An exciton in a polarizable monolayer

The Rytova–Keldysh attraction with screening length r₀ = 25 is v = ∫₀^∞ e^(−t) dt/√(r² + 625t²). In excitonic units the relative motion in the continuum plane has H = −½∇² + V, with V = −v. Enclose E, the lowest level with angular momentum m = 0.

Bounds are rounded outwards (lower ones down, upper ones up), and coefficients so as to lower each tangent and raise the parabola. Gaps and percentages come from the printed numbers.

Near 0, v ≈ 0.04 ln(28.07/r) + 0.0016r, and far out v ≈ 1/r − 625/r³. Since V ≥ −1/r, the Coulomb level with no nodes, n = 1/2, gives E ≥ −1²/(2·0.5²) = −2. V is convex in 1/r, so it lies above its tangent at r = 2.6, −0.0625 − 0.09484/r. Hence E ≥ −0.0625 − 0.09484²/(2·0.5²) ≥ −0.0805. V is concave in r², so it lies below the parabola −0.0893 + 0.0005519r² that touches at r = 5.5. Its frequency is ω = √0.0011038, so E ≤ −0.0893 + ω ≤ −0.056.

The positive function ψ = (r + 3.7)^(1.036) exp(−0.315r) has
  Hψ/ψ = V − 0.0496125 + 0.0175/r + 0.46634/(r + 3.7) − 0.018648/(r + 3.7)².
Interval arithmetic shows that this exceeds −0.0689 everywhere, so by Barta's theorem E does too.
Some values, each from the unrounded v:
r | r·v | V | tangent | parabola | Hψ/ψ
0.1 | 0.0226 | −0.226 | −1.01 | −0.0893 | 0.0212
0.5 | 0.0809 | −0.162 | −0.252 | −0.0892 | −0.0665
1 | 0.135 | −0.135 | −0.157 | −0.0887 | −0.0687
2 | 0.217 | −0.109 | −0.110 | −0.0871 | −0.0683
4 | 0.334 | −0.0836 | −0.0862 | −0.0805 | −0.0686
5 | 0.379 | −0.0759 | −0.0815 | −0.0755 | −0.0686
7 | 0.454 | −0.0648 | −0.0760 | −0.0623 | −0.0685
10 | 0.538 | −0.0538 | −0.0720 | −0.0341 | −0.0677
20 | 0.705 | −0.0352 | −0.0672 | 0.131 | −0.0643

Temple's E ≥ ⟨H⟩ − variance/(ρ − ⟨H⟩) needs a floor ρ under all but one level of m = 0. The tangent at r = 8.6, with n = 3/2, gives −0.02767 − 0.2639²/(2·1.5²) ≥ −0.04315. That is used as ρ. The trial φ = (1 + 0.33r)exp(−0.33r) has Hφ = (0.1089 − 0.0179685r)exp(−0.33r) + Vφ, so ⟨H⟩ ≈ 0.01815 − 0.08620 = −0.06805, the first term being kinetic, with variance 1.19e-5. Subtracting 1.19e-5/0.0249 gives E ≥ −0.06853.

Lehmann's and Ritz's bounds from (1 + αr)exp(−αr), with a geometric sequence of α chosen afresh in each row. The moments (uncertified) are Ritz's, and the variance is that of the mixture with the highest Temple bound. Gaps are relative to the binding at the best upper bound.
functions | first α | ratio | ⟨r⟩ | ⟨v⟩ | variance | lower | upper | gap/binding | seconds, given the α
1 | 0.33 | – | 4.71 | 0.0862 | 1.2e-5 | −0.06853 | −0.06804 | 0.0072 | 0.04
2 | 0.33 | 3 | 4.72 | 0.0861 | 7.4e-6 | −0.06833 | −0.06804 | 0.0043 | 0.02
3 | 0.33 | 2 | 4.81 | 0.0855 | 1.5e-6 | −0.068132 | −0.068074 | 8.5e-4 | 0.03
5 | 0.3 | 1.5 | 4.86 | 0.0852 | 1.2e-6 | −0.068117 | −0.068078 | 5.7e-4 | 0.04
8 | 0.08 | 2 | 4.85 | 0.0852 | 8.7e-8 | −0.0680837 | −0.0680806 | 4.6e-5 | 0.05
12 | 0.2 | 1.5 | 4.86 | 0.0852 | 1.9e-8 | −0.06808140 | −0.06808074 | 9.7e-6 | 0.08
17 | 0.09 | 1.5 | 4.85 | 0.0852 | 1.3e-9 | −0.068080892 | −0.068080843 | 7.2e-7 | 0.1

So −0.068080892 ≤ E ≤ −0.068080843. Half of the variance comes from r < 0.26 with one function, and from r < 20 with 17. Relative to the binding energy, the earlier lower bounds fall short of the best upper one by 2840% (Coulomb), 18% (tangent) and 1.2% (Barta). With reduced mass 0.2 and mean permittivity 1, the units are 0.265 nm and 5440 meV, and the binding is about 370 meV.

Some low levels:
m, level | tangent | parabola | lower | upper
0, 1 | −0.0805 | −0.056 | −0.068081 | −0.068080
1, 1 | −0.04315 | −0.0346 | −0.039845 | −0.039843
0, 2 | −0.04315 | −0.02399 | −0.032880 | −0.032878
2, 1 | −0.0286 | −0.02399 | −0.027095 | −0.027094
1, 2 | −0.0286 | −0.01757 | −0.023973 | −0.023971
0, 3 | −0.0286 | −0.01336 | −0.020685 | −0.020682
So 2p lies at least 0.00696 below 2s, with which 1/r makes it degenerate. The first two s levels' upper bounds give binding energies in the ratio 2.1, against 9 for 1/r.